Ground-state conditions that use the Hamiltonian: 8 electrons in 6 orbitals of guanidine with the three bonds at C each 40° out of plane

Guanidine (CH₅N₃, SMILES NC(N)=N, with its heavy atoms numbered from the left), with the three bonds at C each 40° out of plane. Bond lengths in Å: C–N3 1.38; C–N4 1.27. We keep 8 electrons in 6 atom-centred combinations of RHF/6-31G orbitals, and freeze the other 24. They are 1 = sp(C→N3), 2 = sp(N3→C), 3 = sp(N4), 4 = p(N3), 5 = sp(C), 6 = p(N4).

H = Σ h_pq E_pq + ½ Σ (pq|rs)(E_pq E_rs − δ_qr E_ps), where E_pq = a_p†a_q + b_p†b_q, and a and b annihilate up and down electrons. Our bounds are for this finite model, defined by these rounded integrals, with h_pq = h_qp, (pq|rs) = (qp|rs) = (rs|pq) and all others zero. Repulsion integrals under 5 were replaced by their mean field. All energies are in millihartree.
h11 = −3321, h22 = −3701, h33 = −3302, h44 = −3209, h55 = −2945, h66 = −3196, h12 = −547, h13 = −13, h14 = −31, h15 = −112, h16 = −63, h23 = −24, h24 = 33, h25 = 81, h26 = −37, h34 = −47, h35 = 24, h36 = −135, h45 = 114, h46 = −67, h56 = 79
(11|11) = 794, (11|22) = 517, (11|33) = 323, (11|44) = 388, (11|55) = 578, (11|66) = 360, (22|22) = 914, (22|33) = 304, (22|44) = 666, (22|55) = 343, (22|66) = 330, (33|33) = 798, (33|44) = 267, (33|55) = 280, (33|66) = 654, (44|44) = 688, (44|55) = 284, (44|66) = 286, (55|55) = 667, (55|66) = 311, (66|66) = 750
(12|12) = 15, (14|14) = 6, (15|15) = 58, (24|24) = 64, (25|25) = 8, (36|36) = 74
(11|12) = 26, (11|13) = −21, (11|14) = 29, (11|15) = 39, (11|16) = −8, (11|24) = −14, (11|25) = −5, (11|36) = 11, (11|45) = −12, (11|56) = 5, (22|12) = 20, (22|13) = −15, (22|14) = 12, (22|15) = 27, (22|16) = −6, (22|23) = −9, (22|24) = −22, (22|25) = −52, (22|34) = −8, (22|36) = 28, (22|45) = −16, (22|46) = −7, (33|12) = 6, (33|14) = 13, (33|15) = −8, (33|16) = −7, (33|23) = 10, (33|24) = 16, (33|25) = −5, (33|34) = 8, (33|35) = −8, (33|36) = 6, (33|45) = −6, (33|56) = 7, (44|13) = −9, (44|15) = 24, (44|24) = −34, (44|25) = −32, (44|34) = −8, (44|36) = 25, (44|45) = −7, (44|46) = −9, (55|12) = −6, (55|13) = −5, (55|14) = 13, (55|15) = 7, (55|24) = −11, (55|25) = 17, (55|56) = 12, (66|12) = 6, (66|14) = 17, (66|15) = −16, (66|16) = −5, (66|23) = 8, (66|24) = 21, (66|25) = −5, (66|34) = 7, (66|36) = 27, (66|45) = −8
(12|15) = 8, (15|24) = −11, (15|25) = −7, (24|36) = 5, (24|45) = −5, (36|56) = −5

We want to raise a lower bound on the energy E of the lowest singlet by using that it is an eigenstate, and not just any state. The variational 2-RDM (two-electron reduced density matrix) lower bound, or bootstrap, is a semidefinite program. Its unknowns are the one- and two-body moments (expectation values), and it minimizes ⟨H⟩ under conditions that the true state meets. The moments that it finds, the minimizer, need not be those of any state. They can be taken real, and averaged over spin rotations. They obey the sum rules ⟨N⟩ = 8, ⟨E_pq N⟩ = 8⟨E_pq⟩ and ⟨S²⟩ = 0, with ⟨b_p†a_q S₊⟩ = 0 since S₊ = Σ a_p†b_p annihilates a singlet. The usual conditions are ⟨O†O⟩ ≥ 0 for every O that removes two electrons (the P condition), adds two (Q) or moves one (G), and each splits into a singlet and a triplet block by the spin of O. We first tried the removal, attachment and spin-flip conditions below on top of P, Q and G, with thresholds just under the exact ones, but together they closed under 1% of the gap. So, to give them more to do, we start with P alone. At each step we try further conditions, going on to larger ones, up to a limit, if none gains much. We shortlist them by their results, and from that list keep the cheapest that gains at least three quarters as much as the best.

For orbital 1, say, α1 = a1†a1, β1 = b1†b1, α1′ = 1 − α1, n1 = E11, m1 = 2 − n1, q1 = n1 − 1, S1 is its spin, and z1 and s1 project on zero and single occupation. A configuration lists the number of electrons in each orbital. The upper bound comes from a trial state, here the lowest singlet eigenvector, at −16040.049. Its main configurations, with their weights rounded down, are 112211 27.7%, 112220 20.6%, 022211 12.3%, 022220 11.6%, 202211 8.1%, 202220 4.8%. Numbers are computed in floating point unless they are called proved. Proved bounds are rounded outwards. Unproved energies and gains can be off by 1 in their last digit, as we round them so that they add up. Working uses the printed numbers, an expectation value given without working uses the unrounded moments, and a 0 may be a small number rounded.

If O takes the state into sectors whose energies are all at least E + Δ, then ⟨O†[H, O]⟩ ≥ Δ⟨O†O⟩. With O a combination of single annihilators (removal) or creators (attachment), this is a matrix condition on the two-body moments, as in the extended Koopmans theorem. For spin flips, O is a combination of the a_p†b_q, and we add the same inequality for O†, which cancels the three-body terms.

We need proved thresholds Δ. The trial state proves E ≤ −16040.048, and P, Q and G prove these bounds on the neighbouring sectors, all rounded outwards.
Removing an electron gives a doublet, at least −15756.618. So removal energies are at least −15756.618 − (−16040.048) ≥ 283.
Adding an electron gives a doublet, at least −15911.492. So attachment energies are at least −15911.492 − (−16040.048) ≥ 128.
Flipping a spin gives a triplet, at least −15965.520. So spin-flip energies are at least −15965.520 − (−16040.048) ≥ 74.

Step 1. P alone gives −20984.291, which leaves a gap of 4944.242. We show a few of the moments, rounded, in units of 10⁻³. We mostly pick ones that differ a lot from the trial state's, or that a test below depends on.
moment | meaning | trial state | minimizer
q5 | excess electrons in sp(C) | 457 | −973
z3 | sp(N4) empty | 4 | −2958
m4q5 | holes in p(N3) times excess electrons in sp(C) | 56 | −1668
q2m3 | excess electrons in sp(N3→C) times holes in sp(N4) | 4 | −11301
S2·S3 | spin correlation of sp(N3→C) and sp(N4) | −2 | −1990
E21 | an electron from sp(C→N3) to sp(N3→C) | 942 | 1654
E63q1 | an electron from sp(N4) to p(N4), times excess electrons in sp(C→N3) | 0 | 342
Against the trial state, the minimizer changes the terms of H that move no electrons by −4047.07. Among the others, it saves most on moving an electron from sp(C→N3) to sp(N3→C) (−703.96), then an electron from p(N3) to sp(N3→C) (−240.69).

The largest Δ at which each condition holds in the trial state is 336 for removal, 134 for attachment and 88 for spin flips, and in the minimizer 1128, −274 and 0. That leaves out the eigenvectors of the right-hand side's matrix with eigenvalues under 0.0001.

At each step we search separately for broken removal, attachment and spin-flip inequalities, and reserve up to two numbered tests for them in this step, and up to one in each later step, even if other kinds of test promise more. To find the other numbered tests, we scan thousands of simple inequalities at the minimizer, and pick a few that it breaks, favouring short ones with a large estimated gain.

(1) This tests the energy of flipping a spin in sp(N4), with O = a3†b3. We write out the commutator's largest terms, with the moments as plain numbers, and add the others last.
⟨[O†, [H, O]]⟩ = ⟨−28 E63q2 + 15 E13q2 + 48 E43 + 51 E13 + 8 E43q2 + 21 E13n1 − 11 E63q1 + …⟩ = −28(−0.4576) + 15(0.7966) + 48(0.2212) + 51(0.1666) + 8(0.6768) + 21(0.2479) − 11(0.3424) + 5.63 ≈ 56.36
⟨O†O + OO†⟩ = ⟨m3 − 2 z3⟩ = 3.9495
With Δ = 74, ⟨[O†, [H, O]]⟩ − Δ⟨O†O + OO†⟩ = 56.36 − 74(3.9495) ≈ −235.9, which is impossible. The trial state gives 4.78.

(2) This tests the energy of adding an electron to sp(C), with O = a5†.
⟨O†[H, O]⟩ = ⟨−309 + 309 q5 + 169.5 q2 − 169.5 q2q5 − 140 m3 + 140 m3q5 − 142 m4 + …⟩ = −309 + 309(−0.9726) + 169.5(1.682) − 169.5(−1.6748) − 140(−1.9664) + 140(1.8818) − 142(1.7185) + (−496.58) ≈ −242.41
⟨O†O⟩ = ⟨½ − ½ q5⟩ = 0.9863
With Δ = 128, ⟨O†[H, O]⟩ − Δ⟨O†O⟩ = −242.41 − 128(0.9863) ≈ −368.66, which is impossible. The trial state gives 5.64.

(3) An odd number of electrons in sp(C) and p(N4) leaves a net spin. With Y = 2 m3 − q5 − q6 + 1 and T = S5 − S6, Y + 2Tz is odd, so its square is at least 1, and averaging over rotations gives 3Y² + 4T² ≥ 3.
⟨Y²⟩ = ⟨3 + 8 m3 − 2 q5 − 2 q6 + 8 z3 − s5 − s6 − 4 m3q5 − 4 m3q6 + 2 q5q6⟩ = 3000 + 8(−1966) − 2(−973) − 2(−991) + 8(−2958) − 27 − 8 − 4(1882) − 4(1974) + 2(971) = −45981
⟨T²⟩ = ⟨¾ s5 + ¾ s6 − 2 S5·S6⟩ = ¾(27) + ¾(8) − 2(−1) = 28.25
⟨3Y² + 4T² − 3⟩ = 3(−45981) + 4(28.25) − 3000 = −140830, which is impossible. The trial state gives 6122.

Erdahl's T2 condition is ⟨O†O + OO†⟩ ≥ 0 for any sum O of products of a creator followed by two annihilators. The three-body terms cancel. Braces limit O to some orbitals. Doublet or quartet limits O to that spin. We can ask that a few orbitals have a positive reduced density matrix, with only the electron numbers and spins that the other orbitals can complete. Its higher moments are new unknowns, shared with any other condition on those orbitals.
A condition's cost is its number of Lagrange multipliers: one for an equation or inequality, and r(r + 1)/2 for each spin block with r rows, which makes 2034 for P, Q and G. Its least eigenvalue is that of its matrix at the current minimizer, in the moments' units, with a row for each distinct product of operators. Its gain is the rise in the bound when we add it and solve again. A density matrix has a row for each allowed state. Higher moments are chosen to make the least eigenvalue as large as possible, even where kept conditions share them.
To search for good orbitals for a type of condition, we estimate the gains of many choices, solve with up to three of the most promising, and list the best. Other candidates may just take the orbitals of a numbered test. In all we solve with 14 conditions, and list 12.
condition | cost | least eigenvalue | gain
(3) alone | 1 | – | 1001.232
(1) alone | 1 | – | 582.806
(2) alone | 1 | – | 280.193
removal energies ≥ 283 | 21 | – | 0.000
attachment energies ≥ 128 | 21 | – | 581.416
quartet T2 on {2,3,6} | 45 | −3990 | 1613.446
density matrix of {3,5,6} | 91 | −458 | 2841.695
triplet Q | 120 | −1000 | 2924.412
singlet Q | 231 | −2992 | 3728.069
triplet G | 666 | −5989 | 3764.746
singlet G | 666 | −11977 | 4882.119
spin-flip energies ≥ 74 | 666 | – | 1551.675
We keep singlet Q, and the gap falls to 1216.173.

Step 2.
moment | meaning | trial state | minimizer
m3q6 | holes in sp(N4) times excess electrons in p(N4) | 8 | 1642
q2m3 | excess electrons in sp(N3→C) times holes in sp(N4) | 4 | −2589
S2·S3 | spin correlation of sp(N3→C) and sp(N4) | −2 | 653
S3·S6 | spin correlation of sp(N4) and p(N4) | 0 | −396
E24 | an electron from p(N3) to sp(N3→C) | 31 | 37

(4) This tests the energy of flipping a spin in sp(N4) and p(N4), with O = a3†b6.
⟨[O†, [H, O]]⟩ = ⟨−97 m3q6 + 85 s6 + (388/3) S3·S6 − 18.5 q1m3 − 13 q2m3 − 62 E65 + 25 E63m4 + …⟩ = −97(1.6417) + 85(0.8054) + (388/3)(−0.3963) − 18.5(−2.043) − 13(−2.5891) − 62(−0.4916) + 25(0.996) + (−17.04) ≈ −32.25
⟨O†O + OO†⟩ = ⟨½ − ½ q6 + ½ m3q6 + ⅔ S3·S6⟩ = 0.9982
With Δ = 74, ⟨[O†, [H, O]]⟩ − Δ⟨O†O + OO†⟩ = −32.25 − 74(0.9982) ≈ −106.12, which is impossible. The trial state gives 98.02. Mixing in 106.12/204.14 ≈ 52% of the trial state would repair it, so alone it can close at most that much of the gap.

(5) X = 2 q2 + m3 − m4 − q6 takes integer values, so X² ≥ X.
⟨X⟩ = ⟨2 q2 + m3 − m4 − q6⟩ = 2(253) + 63 − 191 − 117 = 261
⟨X²⟩ = ⟨5 + m3 + m4 − 4 s2 + 2 z3 + 2 z4 − s6 + 4 q2m3 − 4 q2m4 − 4 q2q6 − 2 m3m4 − 2 m3q6 + 2 m4q6⟩ = 5000 + 63 + 191 − 4(599) + 2(1) + 2(2) − 805 + 4(−2589) − 4(1775) − 4(−519) − 2(−1769) − 2(1642) + 2(−2246) = −17559
⟨½X(X − 1)⟩ = ½(−17559) − ½(261) = −8910, which is impossible. The trial state gives 966.

The stability condition is ⟨[O†, [H, O]]⟩ ≥ 0 for every combination O of the E_pq, which keeps N and S and so can't lower the energy.
We solve with 12 conditions, and list 10.
condition | cost | least eigenvalue | gain
(5) alone | 1 | – | 493.925
(4) alone | 1 | – | 132.098
quartet T2 on {3,6} | 3 | −241 | 42.161
removal energies ≥ 283 | 21 | – | 0.000
attachment energies ≥ 128 | 21 | – | 0.000
triplet Q | 120 | −927 | 1157.418
spin-flip energies ≥ 74 | 666 | – | 507.814
singlet G | 666 | −2638 | 1206.187
stability condition | 666 | – | 0.000
triplet G | 666 | −871 | 704.957
The last addition has cut the gain of attachment energies ≥ 128 from 581.416 to 0.000. We keep triplet Q, and the gap falls to 58.755.

Step 3.
moment | meaning | trial state | minimizer
m4 | holes in p(N3) | 77 | 235
s1 | sp(C→N3) singly occupied | 552 | 641
q1q5 | excess electrons in sp(C→N3) times excess electrons in sp(C) | −111 | −328
S4·S6 | spin correlation of p(N3) and p(N4) | −37 | −133
E64 | an electron from p(N3) to p(N4) | 292 | 425

(6) X = q1 + q5, the electrons in sp(C→N3) and sp(C) less 2, takes integer values, so X² ≥ X.
⟨X⟩ = ⟨q1 + q5⟩ = −147 + 534 = 387
⟨X²⟩ = ⟨2 − s1 − s5 + 2 q1q5⟩ = 2000 − 641 − 450 + 2(−328) = 253
⟨½X(X − 1)⟩ = ½(253) − ½(387) = −67, which is impossible. The trial state gives 205.

T1 is like T2, but for products of three annihilators.
(7) This tests the amplitude for moving a pair from sp(C→N3) to sp(N3→C) with the T1 operators u = a1b1a5, v = a2b2a5, w = a1b1a4 and x = a1b1a6, writing (u,v) for ⟨u†v + vu†⟩.
(u,u) = ⟨α1β1α5 + α1′β1′α5′⟩ = ⟨½ − ½ s1 + ½ q1q5⟩ = 500 − ½(641) + ½(−328) = 15.5
(v,v) = ⟨α2β2α5 + α2′β2′α5′⟩ = ⟨½ − ½ s2 + ½ q2q5⟩ = 500 − ½(655) + ½(279) = 312
(w,w) = ⟨α1β1α4 + α1′β1′α4′⟩ = ⟨½ + ½ q1 − ½ s1 − ½ q1m4⟩ = 500 + ½(−147) − ½(641) − ½(−125) = 168.5
(x,x) = ⟨α1β1α6 + α1′β1′α6′⟩ = ⟨½ − ½ s1 + ½ q1q6⟩ = 500 − ½(641) + ½(130) = 244.5
(u,v) = ⟨a2†b2†b1a1⟩ = ⟨½ E21²⟩ = ½(287) = 143.5
(u,w) = ⟨−a5†a4 + a5†a4α1 + a5†a4β1⟩ = ⟨½ E54q1⟩ = ½(−68) = −34
(u,x) = ⟨−a6†a5 + a6†a5α1 + a6†a5β1⟩ = ⟨½ E65q1⟩ = ½(−42) = −21
(v,w) = 0
(v,x) = 0
(w,x) = ⟨−a6†a4 + a6†a4α1 + a6†a4β1⟩ = ⟨½ E64q1⟩ = ½(−246) = −123
For O = 4u − 2v + w + x, (O,O) = 16(15.5) + 4(312) + 168.5 + 244.5 − 16(143.5) + 8(−34) + 8(−21) − 4(0) − 4(0) + 2(−123) = −1073, which is impossible. The trial state gives 1254. So alone it can close at most 1073/2327 ≈ 46% of the gap.

Three sets in braces give the orbitals for each of O's three factors.
We solve with 11 conditions, and list 9.
condition | cost | least eigenvalue | gain
(7) alone | 1 | – | 6.301
density matrix of {1,5} | 15 | −8.4 | 1.815
attachment energies ≥ 128 | 21 | – | 0.000
removal energies ≥ 283 | 21 | – | 0.000
quartet T2 on {1,2,5} | 45 | −37 | 6.880
T1 on {1,2}{1,2}{4,5,6} | 84 | −65 | 21.398
singlet G | 666 | −179 | 53.903
spin-flip energies ≥ 74 | 666 | – | 0.686
triplet G | 666 | −28 | 12.750
We keep singlet G, and the gap falls to 4.852.

Step 4. The unit is now 10⁻⁴.
moment | meaning | trial state | minimizer
q5 | excess electrons in sp(C) | 4567 | 4696
S1·S5 | spin correlation of sp(C→N3) and sp(C) | 75 | 170
S4·S6 | spin correlation of p(N3) and p(N4) | −374 | −448
E64 | an electron from p(N3) to p(N4) | 2916 | 3023
E54q6 | an electron from p(N3) to sp(C), times excess electrons in p(N4) | 264 | 220
Against the trial state, the minimizer changes the terms of H that move no electrons by −6.87. Among the others, it saves most on moving an electron from p(N3) to p(N4) (−1.83), then a pair from sp(C→N3) to sp(C) (−0.99).

(8) This tests the amplitude for moving an electron from sp(C) to p(N4) with the G operators u = b5†a6, v = b4†a6 and w = b6†a6.
⟨u†u⟩ = ⟨β5′α6⟩ = ⟨¼ − ¼ q5 + ¼ q6 − ¼ q5q6 + ⅓ S5·S6⟩ = 234
⟨v†v⟩ = ⟨β4′α6⟩ = ⟨¼ m4 + ¼ m4q6 + ⅓ S4·S6⟩ = 117
⟨w†w⟩ = ⟨α6β6′⟩ = ⟨½ s6⟩ = 2905
⟨u†v⟩ = ⟨−b5†b4α6⟩ = ⟨−⅓ E54 − ⅓ E54q6 − ⅙ E64E56⟩ = −90
⟨u†w⟩ = ⟨−b6†b5α6⟩ = ⟨−½ E65n6⟩ = 789
⟨v†w⟩ = ⟨−b6†b4α6⟩ = ⟨−½ E64n6⟩ = −497
For O = 5u − 4v − 2w, ⟨O†O⟩ = 25(234) + 16(117) + 4(2905) − 40(−90) − 20(789) + 16(−497) = −790, which is impossible. The trial state gives 620.

We solve with 10 conditions, and list 8.
condition | cost | least eigenvalue | gain
quartet T2 on {5,6} | 3 | −15 | 0.093
attachment energies ≥ 128 | 21 | – | 0.000
removal energies ≥ 283 | 21 | – | 0.000
T1 on {1,2}{1,2}{4,5,6} | 84 | −1.9 | 0.001
density matrix of {4,5,6} | 91 | −4.5 | 0.977
(8) for every choice of orbitals | 120 | – | 0.163
triplet G | 666 | −64 | 2.325
spin-flip energies ≥ 74 | 666 | – | 0.000
We keep triplet G, and the gap falls to 2.527.

Step 5.
moment | meaning | trial state | minimizer
m4 | holes in p(N3) | 769 | 867
S1·S5 | spin correlation of sp(C→N3) and sp(C) | 75 | 132
S1·S6 | spin correlation of sp(C→N3) and p(N4) | −166 | −218
E64 | an electron from p(N3) to p(N4) | 2916 | 3022
E51² | a pair from sp(C→N3) to sp(C) | −158 | −299

T2′ extends T2 by letting each of its two squares add its own single annihilators, on any of the same orbitals, to O.
We solve with 21 conditions, and list 12.
condition | cost | least eigenvalue | gain
attachment energies ≥ 128 | 21 | – | 0.000
removal energies ≥ 283 | 21 | – | 0.000
quartet T2 on {4,5,6} | 45 | −7.4 | 0.073
T2′ on {1,2} | 81 | 42 | 0.000
T1 on {2,3,5,6} | 220 | −11 | 0.046
quartet T2 on {1,2,5,6} | 300 | −21 | 0.543
spin-flip energies ≥ 74 | 666 | – | 0.000
T1 on {1,4,5}{1,2,3,5}{2,3,4,5} | 796 | −19 | 0.357
quartet T2 on {1,3,5,6}†{1,2,5,6}{2,4,5,6} | 820 | −22 | 0.765
T1 on {1,2,3,4,5} | 875 | −19 | 0.369
T2 on {1,2,5,6}†{2,4,6}{4,5,6} | 1896 | −15 | 0.284
T1 on {1,3,5}{2,4,5,6}{1,2,3,4,6} | 2020 | −32 | 1.161
We keep T1 on {1,3,5}{2,4,5,6}{1,2,3,4,6}, and the gap falls to 1.366.

How much does the threshold matter? The least spin-flip energy, from the sectors' lowest eigenvalues, is 80.9. We impose the spin-flip condition with several thresholds, valid or not.
Δ | bound at the start | with our other additions
24 | −19995.471 | −16041.415
74 | −19432.616 | −16041.415
93 | −19346.363 | −16041.391
138 | −19089.095 | −15973.842
188 | −18710.257 | over 100 above the trial state
From Δ = 138 on, a result lies above the trial state's −16040.049. So a threshold that is only guessed can give a false bound.

Our five additions cost 3703. Leaving out each addition in turn would lose 9.497, 1.073, 17.442, 0.414 and 1.161. For comparison, P, Q and G leave 2.527 alone, or 0.054 with all of T2′.

For the conditions that we kept, the Lagrange multipliers write H as a constant plus terms with nonnegative expectation values (a sum-of-squares certificate, too long to print). Rounding them and the trial state, checking in exact arithmetic and rounding the result outwards proves −16041.415 ≤ E ≤ −16040.048.
Evaluating the certificate in the trial state shows where the remaining gap is, rounded so as to add up: 0.031 in P, 0.175 in singlet Q, 0.135 in triplet Q, 0.401 in singlet G, 0.129 in triplet G and 0.495 in T1 on {1,3,5}{2,4,5,6}{1,2,3,4,6}.